At which order in the interaction does each density-matrix bound fail? 6-silylfulvene (C₆H₈Si), (8e, 8o)

The model geometry is Cs, with these bond lengths in Å: C1–C2 1.34; C1–C5 1.46; C2–C3 1.46; C3–C4 1.34; C4–C5 1.46; C5–C6 1.34; Si–C6 1.88; C1–H1 1.07; C2–H2 1.08; C3–H3 1.08; C4–H4 1.07; C6–H5 1.08; Si–H6, Si–H8 1.46; Si–H7 1.46. Angles: C4–C5–C1 106°, C6–C5–C1 127°, C2–C1–C5 108°, Si–C6–C5 125°, H1–C1–C5 124°, H4–C4–C5 124°, H5–C6–C5 117°, H2–C2–C1 127°, H3–C3–C4 127°, H7–Si–C6 108°, H6–Si–C6 110°. Dihedrals: H6–Si–C6–C5 61°, C4–C5–C1–C2 0°, C6–C5–C1–C2 180°, C3–C4–C5–C1 0°, Si–C6–C5–C1 0°, H1–C1–C5–C4 180°, H4–C4–C5–C1 180°, H5–C6–C5–C1 180°, H2–C2–C1–C5 180°, H3–C3–C4–C5 180°, H7–Si–C6–C5 180°. H is the Coulomb Hamiltonian of 8 electrons in the 8 active orbitals of a ¹A′ CASSCF/6-31G solution, with 25 inner orbitals (23 a′, 2 a″) kept full. The orbitals listed are the canonical Hartree–Fock orbitals of this H. This finite model is defined by its integrals in double precision, and its lower bounds say nothing about the continuum.

Orbitals (Cs labels; main atomic weights):
1 (a′): σ(C3–C4); C3/C4 2p 76%, C3 2s 10%
2 (a″): π(C–C); C2/C3 2p 32%, C5 2p 24%, C1 2p 18%
3 (a″): π(C2–C3, C5–C6); C6 2p 39%, C5 2p 23%, C2 2p 17%
4 (a″): π(C1–C2, C3–C4); C1/C4 2p 66%, C3 2p 17%
5 (a″): mixed; C6 2p 35%, C2 2p 15%, C1 2p 14%
6 (a″): π*(C1–C2, C2–C3); C2 2p 35%, C1 2p 26%, C3 2p 25%
7 (a″): π*(C–C); C5 2p 36%, C4 2p 29%, C3 2p 14%
8 (a′): σ*(C3–C4); C4 2p 28%, C3 2p 27%, C3 2s 22%

The determinant Φ with occupations |22220000⟩ lies at −520.5820 hartree. E is H's lowest singlet eigenvalue, in millihartree (mEh) from there, and −E will be called the correlation energy. Now let F be Φ's Fock operator and H(λ) = F + λ(H − F), with integrals again in double precision. E(λ) is its lowest singlet eigenvalue minus ⟨Φ|H(λ)|Φ⟩. How do the lower bounds on E(λ)/λ² depend on λ?

Energy bounds are rounded outwards (lower ones down, upper ones up). The gaps and percentages that follow come from the printed numbers.

⟨H⟩ is linear in the one- and two-electron density matrices (the moments), so its minimum under conditions that every state obeys is a lower bound, here certified in interval arithmetic. The minimizing moments are called the optimum. With annihilators a, occupations n = a†a and their total N, ⟨B†B⟩ ≥ 0 for any linear combination B of monomials aa (D), a†a† (Q) or a†a (G). For aaa (T1) or a†aa (T2), the three-electron terms cancel in ⟨B†B + BB†⟩ ≥ 0. The moments are spin-invariant, and obey the sum rules ⟨X(N − 8)⟩ = ⟨XS_z⟩ = 0 for X = 1 or a†a.

The orbital energies are −733, −507, −346, −309, 98, 329, 363, 911 mEh. As λ → 0, E/λ² tends to the MP2 energy. In it, moving electrons i,j → a,b gives −c(x² + y² − xy)/Δ, with the repulsion integrals x = (i,a|j,b) and y = (i,b|j,a), the rise Δ in orbital energies, and c = 1, 2 or 4 orderings of the indices. The largest terms are:
3,3 → 5,5: (3,5|3,5) = 83, so −83²/888 = −7.8
1,1 → 8,8: (1,8|1,8) = 153, so −153²/3288 = −7.1
2,4 → 5,6: (2,5|4,6) = −48 and (2,6|4,5) = −33, so −4×(48² + 33² − 48×33)/1243 = −5.8
1,4 → 7,8: (1,7|4,8) = −12 and (1,8|4,7) = −56, so −4×(12² + 56² − 12×56)/2316 = −4.5
2,3 → 5,7: (2,5|3,7) = 43 and (2,7|3,5) = 29, so −4×(43² + 29² − 43×29)/1314 = −4.4
4,4 → 6,6: (4,6|4,6) = 74, so −74²/1276 = −4.3
1,4 → 6,8: (1,6|4,8) = 8 and (1,8|4,6) = 51, so −4×(8² + 51² − 8×51)/2282 = −4.0
From unrounded integrals, all terms add up to −74.67 (uncertified).

Bounds on E/λ², from above by the numerically exact full-CI state Ψ, with each gap as a share of that correlation energy. Pauli caps each spin orbital at one electron, and – was not solved. At λ = 2, the lowest state is no longer one that resembles Φ.
λ | weight of Φ | upper | D+Pauli | DQ | DG | DQG | DQG+T1 | DQG+T1+T2
1/32 | 0.99995 | −75.417 | −66171 (87640%) | −340 (351%) | −83.13 (10%) | −81.43 (8.0%) | −76.606 (1.6%) | –
1/16 | 0.99979 | −76.180 | −33337 (43661%) | −337 (342%) | −83.99 (10%) | −82.26 (8.0%) | −77.373 (1.6%) | –
1/8 | 0.9991 | −77.7708 | −16908 (21641%) | −332 (327%) | −85.80 (10%) | −84.01 (8.0%) | −78.981 (1.6%) | −77.7721 (0.0017%)
1/4 | 0.9961 | −81.2316 | −8682 (10588%) | −324 (299%) | −89.75 (10%) | −87.85 (8.1%) | −82.516 (1.6%) | −81.2386 (0.0086%)
1/2 | 0.9803 | −89.5678 | −4570 (5002%) | −316 (253%) | −99.40 (11%) | −97.19 (8.5%) | −91.177 (1.8%) | −89.6102 (0.047%)
1 | 0.859 | −115.776 | −2548 (2101%) | −927 (701%) | −129.87 (12%) | −127.24 (9.9%) | −119.10 (2.9%) | −116.131 (0.31%)
2 | 0.001 | −247.148 | −1554 (529%) | −1363 (451%) | −258.85 (4.7%) | −256.43 (3.8%) | −250.84 (1.5%) | −248.161 (0.41%)
−1/2 | 0.9906 | −64.8998 | −7047 (10758%) | −447 (589%) | −71.64 (10%) | −70.28 (8.3%) | −66.308 (2.2%) | −64.9147 (0.023%)
−1 | 0.971 | −57.8405 | −3971 (6765%) | −1586 (2642%) | −64.46 (11%) | −63.52 (9.8%) | −59.746 (3.3%) | −57.9138 (0.13%)
seconds at λ = 1 | – | – | 0.08 | 0.09 | 0.2 | 0.2 | 0.6 | 6.3

If a gap in E goes as λᵖ, then doubling λ multiplies the gap in E/λ² by 2ᵖ⁻².
conditions | λ | p
D+Pauli | 1/32 to 1/16 | 2 + log₂(33260.82/66095.583) = 1.0
DQ | 1/32 to 1/16 | 2 + log₂(260.82/264.583) = 2.0
DG | 1/32 to 1/16 | 2 + log₂(7.81/7.713) = 2.0
DQG | 1/32 to 1/16 | 2 + log₂(6.08/6.013) = 2.0
DQG+T1 | 1/32 to 1/16 | 2 + log₂(1.193/1.189) = 2.0
DQG+T1+T2 | 1/4 to 1/2 | 2 + log₂(0.0424/0.0070) = 4.6
To judge by these couplings: D+Pauli fails already at first order; DQ, DG, DQG and DQG+T1 get the second-order (MP2) term wrong; DQG+T1+T2 has an error that falls much faster than λ².

An eigenvalue is the least value of a condition's mean square over B with coefficients of norm 1. These are uncertified, like the moments below (– if above −10⁻⁵).
λ | 1/8 | 1/4 | 1/2 | 1 | 2 | −1/2 | −1
G at the DQ optimum | −0.021 | −0.081 | −0.29 | −3.0 | −3.0 | −0.35 | −3.0
T1 at the DQG optimum | −0.00012 | −0.00051 | −0.0025 | −0.016 | −0.093 | −0.0010 | −0.0030
T2 at the DQG optimum | −0.00015 | −0.00068 | −0.0032 | −0.021 | −0.13 | −0.0018 | −0.0047

At λ = 1/4, the DQ optimum violates G, for example on orbitals 2 [π(C–C)] and 3 [π(C2–C3, C5–C6)]. Take B₁ = a†₃↑a₂↓ and B₂ = a†₂↑a₃↓.
rounded mean of | Ψ | DQ
B₁†B₁ = n₂↓(1−n₃↑) = n₂↓ − n₂↓n₃↑ | 0.0012 | −0.0008
B₂†B₂ = (1−n₂↑)n₃↓ = n₃↓ − n₂↑n₃↓ | 0.0006 | −0.0008
B₁†B₂ = a†₂↓a₃↑a†₂↑a₃↓ = −a†₂↑a†₂↓a₃↓a₃↑ | −0.0004 | −0.0029
The last column's −0.0008 for B₁ is already impossible, and the cross term makes it worse. For B = B₁ + B₂, ⟨B†B⟩ = −0.0008 − 0.0008 − 2×0.0029 = −0.0074, against 0.0010 in Ψ.

At λ = 1/4, the DQG optimum violates T1, for example on orbitals 2 [π(C–C)], 3 [π(C2–C3, C5–C6)], 4 [π(C1–C2, C3–C4)], 5 [mixed] and 6 [π*(C1–C2, C2–C3)]. Take B₁ = a₅↑a₃↓a₂↑ and B₂ = a₆↑a₄↑a₃↓ (braces are anticommutators).
rounded mean of | Ψ | DQG
{B₁†, B₁} = n₂↑n₃↓n₅↑ + (1−n₂↑)(1−n₃↓)(1−n₅↑) = 1 − n₂↑ − n₃↓ − n₅↑ + n₂↑n₃↓ + n₂↑n₅↑ + n₃↓n₅↑ | 0.00063 | 0.00050
{B₂†, B₂} = n₃↓n₄↑n₆↑ + (1−n₃↓)(1−n₄↑)(1−n₆↑) | 0.00027 | 0.00005
{B₁†, B₂} = −[n₃↓ + (1−n₃↓)]a†₂↑a†₅↑a₆↑a₄↑ = −a†₂↑a†₅↑a₆↑a₄↑ | −0.00025 | −0.00030
In the last column the cross term's size exceeds the Cauchy–Schwarz limit √(0.00050×0.00005) = 0.00016. For B = B₁ + 2B₂, ⟨B†B + BB†⟩ = 0.00050 + 4×0.00005 − 4×0.00030 = −0.00050, against 0.00071 in Ψ.

At λ = 1/4, the DQG optimum violates T2, for example on orbitals 2 [π(C–C)], 3 [π(C2–C3, C5–C6)] and 5 [mixed]. Take B₁ = a†₃↓a₅↑a₂↑ and B₂ = a†₂↓a₅↑a₃↑.
rounded mean of | Ψ | DQG
{B₁†, B₁} = n₂↑(1−n₃↓)n₅↑ + (1−n₂↑)n₃↓(1−n₅↑) = n₃↓ − n₂↑n₃↓ + n₂↑n₅↑ − n₃↓n₅↑ | 0.00105 | 0.00113
{B₂†, B₂} = (1−n₂↓)n₃↑n₅↑ + n₂↓(1−n₃↑)(1−n₅↑) | 0.00050 | 0.00016
{B₁†, B₂} = −[n₅↑ + (1−n₅↑)]a†₂↑a†₂↓a₃↓a₃↑ = −a†₂↑a†₂↓a₃↓a₃↑ | −0.00042 | −0.00052
In the last column the cross term's size exceeds the Cauchy–Schwarz limit √(0.00113×0.00016) = 0.00043. For B = B₁ + 2B₂, ⟨B†B + BB†⟩ = 0.00113 + 4×0.00016 − 4×0.00052 = −0.00031, against 0.00137 in Ψ.

At λ = 2, the DQ optimum violates G, for example on orbitals 3 [π(C2–C3, C5–C6)], 5 [mixed] and 8 [σ*(C3–C4)]. Take B₁ = a†₃↑a₈↑ and B₂ = a†₅↑a₈↑.
rounded mean of | Ψ | DQ
B₁†B₁ = (1−n₃↑)n₈↑ = n₈↑ − n₃↑n₈↑ | 0.044 | 0.076
B₂†B₂ = (1−n₅↑)n₈↑ = n₈↑ − n₅↑n₈↑ | 0.034 | −0.164
B₁†B₂ = −n₈↑a†₅↑a₃↑ | −0.005 | 0.530
The last column's −0.164 for B₂ is already impossible, and the cross term makes it worse. For B = B₁ − B₂, ⟨B†B⟩ = 0.076 − 0.164 − 2×0.530 = −1.148, against 0.088 in Ψ.

At λ = −1, the DG optimum violates Q, for example on orbitals 1 [σ(C3–C4)], 3 [π(C2–C3, C5–C6)] and 5 [mixed]. Take B₁ = a†₅↑a†₅↓, B₂ = a†₃↑a†₃↓ and B₃ = a†₁↑a†₁↓.
rounded mean of | Ψ | DG
B₁†B₁ = (1−n₅↑)(1−n₅↓) = 1 − n₅↑ − n₅↓ + n₅↑n₅↓ | 0.9844 | 0.9859
B₂†B₂ = (1−n₃↑)(1−n₃↓) = 1 − n₃↑ − n₃↓ + n₃↑n₃↓ | 0.0059 | 0.0078
B₃†B₃ = (1−n₁↑)(1−n₁↓) = 1 − n₁↑ − n₁↓ + n₁↑n₁↓ | 0.0016 | 0.0017
B₁†B₂ = a₅↓a₅↑a†₃↑a†₃↓ = a†₃↑a†₃↓a₅↓a₅↑ | 0.0636 | 0.0805
B₁†B₃ = a₅↓a₅↑a†₁↑a†₁↓ = a†₁↑a†₁↓a₅↓a₅↑ | 0.0023 | −0.0089
B₂†B₃ = a₃↓a₃↑a†₁↑a†₁↓ = a†₁↑a†₁↓a₃↓a₃↑ | 0.0004 | 0.0026
For B = B₁ − 8B₂ + 8B₃, the last column gives ⟨B†B⟩ = 0.9859 + 64×0.0078 + 64×0.0017 − 16×0.0805 − 16×0.0089 − 128×0.0026 = −0.1693, against 0.4324 in Ψ.

The DQ gap is 58 times the DG gap with repulsion (λ = 1), and 231 times it with attraction (λ = −1).